Ground-state bootstrap of three planar rotors with nematic coupling

The angles φⱼ have period 2π, and nⱼ = −i ∂/∂φⱼ has no cut-off. H = n₁² + n₂² + 2n₃² + V, with
  V = −cos φ₁ − cos φ₂ − cos φ₃ − 0.5 cos(2φ₁ − 2φ₃) − 0.5 cos(2φ₂ − 2φ₃).
Bound the ground energy E₀ on both sides.

Bounds, including derived ones, are rounded outwards (lower ones down, upper ones up). Gaps and growth factors come from the printed numbers.

The ground state is invariant under (φ₁, φ₂, φ₃) → (−φ₁, −φ₂, −φ₃) and (φ₁, φ₂) → (φ₂, φ₁). For an angle θ, write i[H, θ] = 2κm with [θ, m] = i, and V′ = i[m, V]. The stationarity of m sin tθ is the recursion 2κt⟨m cos tθ m⟩ = ⟨V′ sin tθ⟩ − ½κt³⟨cos tθ⟩. For instance, at t = 1:
  θ = 2φ₁ − 2φ₃: κ = 12, m = (n₁ − 2n₃)/6, V′ = (sin φ₁ − 2 sin φ₃ + 3 sin(2φ₁ − 2φ₃) + 2 sin(2φ₂ − 2φ₃))/6
    ⟨m cos θ m⟩ = (3 + 2⟨cos(2φ₁ − φ₃)⟩ + ⟨cos(φ₁ − 2φ₃)⟩ − 72⟨cos(2φ₁ − 2φ₃)⟩ + 2⟨cos(2φ₁ − 2φ₂)⟩ − ⟨cos(3φ₁ − 2φ₃)⟩ − 2⟨cos(2φ₁ − 3φ₃)⟩ − 3⟨cos(4φ₁ − 4φ₃)⟩ − 2⟨cos(2φ₁ + 2φ₂ − 4φ₃)⟩)/288
  θ = φ₁: κ = 1, m = n₁, V′ = sin φ₁ + sin(2φ₁ − 2φ₃)
    ⟨m cos θ m⟩ = 0.25 − 0.25⟨cos φ₁⟩ − 0.25⟨cos 2φ₁⟩ + 0.25⟨cos(φ₁ − 2φ₃)⟩ − 0.25⟨cos(3φ₁ − 2φ₃)⟩
  θ = φ₃: κ = 2, m = n₃, V′ = sin φ₃ − sin(2φ₁ − 2φ₃) − sin(2φ₂ − 2φ₃)
    ⟨m cos θ m⟩ = 0.125 − 0.25⟨cos φ₃⟩ − 0.125⟨cos 2φ₃⟩ + 0.125⟨cos(2φ₁ − φ₃)⟩ + 0.125⟨cos(2φ₂ − φ₃)⟩ − 0.125⟨cos(2φ₁ − 3φ₃)⟩ − 0.125⟨cos(2φ₂ − 3φ₃)⟩

For a real periodic F, H is the local energy ε = (H exp F)/exp F plus a positive form in the operators ∂ⱼ − ∂ⱼF. Take
  F = 0.62 cos φ₁ + 0.62 cos φ₂ + 0.37 cos φ₃ + 0.04 cos(2φ₁ − 2φ₃) + 0.04 cos(2φ₂ − 2φ₃)
  ∂₁F = −0.62 sin φ₁ − 0.08 sin(2φ₁ − 2φ₃)
  ∂₂F = −0.62 sin φ₂ − 0.08 sin(2φ₂ − 2φ₃)
  ∂₃F = −0.37 sin φ₃ + 0.08 sin(2φ₁ − 2φ₃) + 0.08 sin(2φ₂ − 2φ₃)
  ε = −0.5405 − 0.38 cos φ₁ − 0.38 cos φ₂ − 0.26 cos φ₃ + 0.1922 cos 2φ₁ + 0.1922 cos 2φ₂ + 0.1369 cos 2φ₃ − 0.0592 cos(2φ₁ − φ₃) − 0.0496 cos(φ₁ − 2φ₃) − 0.0592 cos(2φ₂ − φ₃) − 0.0496 cos(φ₂ − 2φ₃) − 0.02 cos(2φ₁ − 2φ₃) − 0.0128 cos(2φ₁ − 2φ₂) − 0.02 cos(2φ₂ − 2φ₃) + 0.0496 cos(3φ₁ − 2φ₃) + 0.0592 cos(2φ₁ − 3φ₃) + 0.0496 cos(3φ₂ − 2φ₃) + 0.0592 cos(2φ₂ − 3φ₃) + 0.0096 cos(4φ₁ − 4φ₃) + 0.0128 cos(2φ₁ + 2φ₂ − 4φ₃) + 0.0096 cos(4φ₂ − 4φ₃)
A sum of squares proves ε ≥ −1.41, so E₀ ≥ −1.41.

At level L, an operator O combines products of up to L of V's exponentials, and of up to L − 1 with one nⱼ. Every state has ⟨O†O⟩ ≥ 0, and the ground state is stationary and has ⟨O†[H, O]⟩ ≥ 0 too. The least and greatest ⟨H⟩ that they allow bound E₀, by exactly checked semidefinite duals. The gap is from the lower bound to the best trial energy, relative to the energy gained from V, −E₀ ≈ 1.02.

L | operators | lower, from ⟨O†O⟩ alone | lower | upper | gap | seconds
1 | 14 | −1.534 | −1.211 | none | 0.19 | 0.2
2 | 94 | −1.040 | −1.0250 | 0.231 | 0.0034 | 12

Trial states give E₀ ≤ −1.000 (a product state) and E₀ ≤ −1.0215 (all |nⱼ| ≤ 9). With constraints left out at level 2:

restriction | lower | distance from the best trial energy grows by
no exponential multiplies an nⱼ | −1.058 | ×10
only multiples of one term's angle | −1.035 | ×3.9
⟨O†[H, O]⟩ ≥ 0 only at level 1, stationarity kept | −1.038 | ×4.7

The constraints bound other means too. The last two columns are uncertified.

mean of | certified at level 2, with ⟨H⟩ ≤ the trial energy | an optimum of ⟨O†O⟩ ≥ 0 at level 1 | product state
cos(2φ₁ − 2φ₃) | [0.0584, 0.0653] | 0.28 | 0.019
cos φ₁ | [0.613, 0.647] | 0.67 | 0.62
cos φ₃ | [0.425, 0.471] | 0.59 | 0.44
n₁² | [0.239, 0.273] | 0.21 | 0.24

O = −sin φ₁ − sin φ₂ − 0.1 sin φ₃ has zero mean, ⟨O[H, O]⟩ ≤ 1.205 and ⟨O²⟩ ≥ 0.814, so E₁ − E₀ ≤ 1.481 (diagonalization gives 1.318). Second-order perturbation theory gives −1.271, which is provably too low.